A particle in a convex hexagon

The vertices are A(3, 0), B(7, 2), C(7, 3), D(3, 4), E(0, 2) and F(0, 1). Bound the lowest eigenvalue λ of the continuum −∇² with hard walls.

Bounds are rounded outwards (lower ones down, upper ones up), and mean energies are rounded up. Gaps and errors come from the printed bounds.

Each side has a linear function d that vanishes on it, and a point's distance from it is d/|∇d|.

side | function | length | value at (3, 2) | length/distance
AB | d₁ = 2y + 3 − x | 2√5 | 4 | 5/2
BC | d₂ = 7 − x | 1 | 4 | 1/4
CD | d₃ = 19 − x − 4y | √17 | 8 | 17/8
DE | d₄ = 2x + 6 − 3y | √13 | 6 | 13/6
EF | d₅ = x | 1 | 3 | 1/3
FA | d₆ = x + 3y − 3 | √10 | 6 | 5/3

The area is S = 17.5, the perimeter P = 17.363, and the last column adds up to Q = 9.0417. As 11d₁ + d₃ + 6d₄ = 88, the inradius is R ≤ 88/(11√5 + √17 + 6√13) ≤ 1.748. With j = 2.4048255… the first zero of J₀, the classical inequalities for convex regions give:

name | inequality | bound
Hersch | λ ≥ (π/2R)² | 0.8075
Makai | λ ≥ (πP/4S)² | 0.6072
Faber–Krahn | λ ≥ πj²/S | 1.038
Pólya–Szegő | λ ≤ j²Q/2S | 1.494
Pólya | λ ≤ (πP/2S)² | 2.429

Next, |∇ψ|² = (1/2)(∂xψ − ∂yψ)² + (1/2)(∂xψ + ∂yψ)². The longest chords in these directions are (8/3)×(1, −1) (between D and (17/3, 4/3)) and (16/5)×(1, 1) (between A and (31/5, 16/5)). On a chord t×v, the squared derivative along v costs at least π²/t², so λ ≥ π²(9/128 + 25/512) ≥ 1.175.

Barta's bound is the infimum of −∇²φ/φ for a positive φ. With φ = d₁^0.6 d₂^0.7 d₃^0.6 d₄^0.5 d₅^0.7 d₆^0.5 that ratio is

1.2/d₁² + 0.21/d₂² + 4.08/d₃² + 3.25/d₄² + 0.21/d₅² + 2.5/d₆² − 0.84/(d₁d₂) + 5.04/(d₁d₃) + 4.8/(d₁d₄) + 0.84/(d₁d₅) − 3/(d₁d₆) − 0.84/(d₂d₃) + 1.4/(d₂d₄) + 0.98/(d₂d₅) + 0.7/(d₂d₆) − 6/(d₃d₄) + 0.84/(d₃d₅) + 7.8/(d₃d₆) − 1.4/(d₄d₅) + 3.5/(d₄d₆) − 0.7/(d₅d₆).

Exact Bernstein coefficients on 17 triangles show it to be at least 0.777. At (3.2, 2), where d = (3.8, 3.8, 7.8, 6.4, 3.2, 6.2), it is 0.7794. This bound is below Faber–Krahn's.

Crouzeix–Raviart elements prove λ₂ ≥ 2.47, so Temple's bound is mean − variance/(2.47 − mean). The trial states are d₁d₂d₃d₄d₅d₆ times a polynomial. The mean energy and variance below belong to the polynomial that is best for Temple, and Rayleigh's upper bound has its own.

degree | terms | mean | variance | Temple | Rayleigh | gap/Rayleigh | time
0 | 1 | 1.373 | 0.3524 | 1.051 | 1.373 | 23% | 8 ms
1 | 3 | 1.369 | 0.3492 | 1.051 | 1.344 | 22% | 10 ms
2 | 6 | 1.371 | 0.303 | 1.095 | 1.328 | 18% | 10 ms
4 | 15 | 1.485 | 0.295 | 1.185 | 1.322 | 10% | 20 ms
6 | 28 | 1.526 | 0.286 | 1.223 | 1.320 | 7.3% | 30 ms
8 | 45 | 1.500 | 0.249 | 1.243 | 1.31909 | 5.8% | 50 ms

Lehmann–Goerisch with 596 quintic finite-element functions gives 1.318711 ≤ λ ≤ 1.318718. Measured from the latter, Temple's error at degree 8 is about 200 times Rayleigh's. At A, with 135.0°, ψ grows as r^1.33, but these polynomials as r².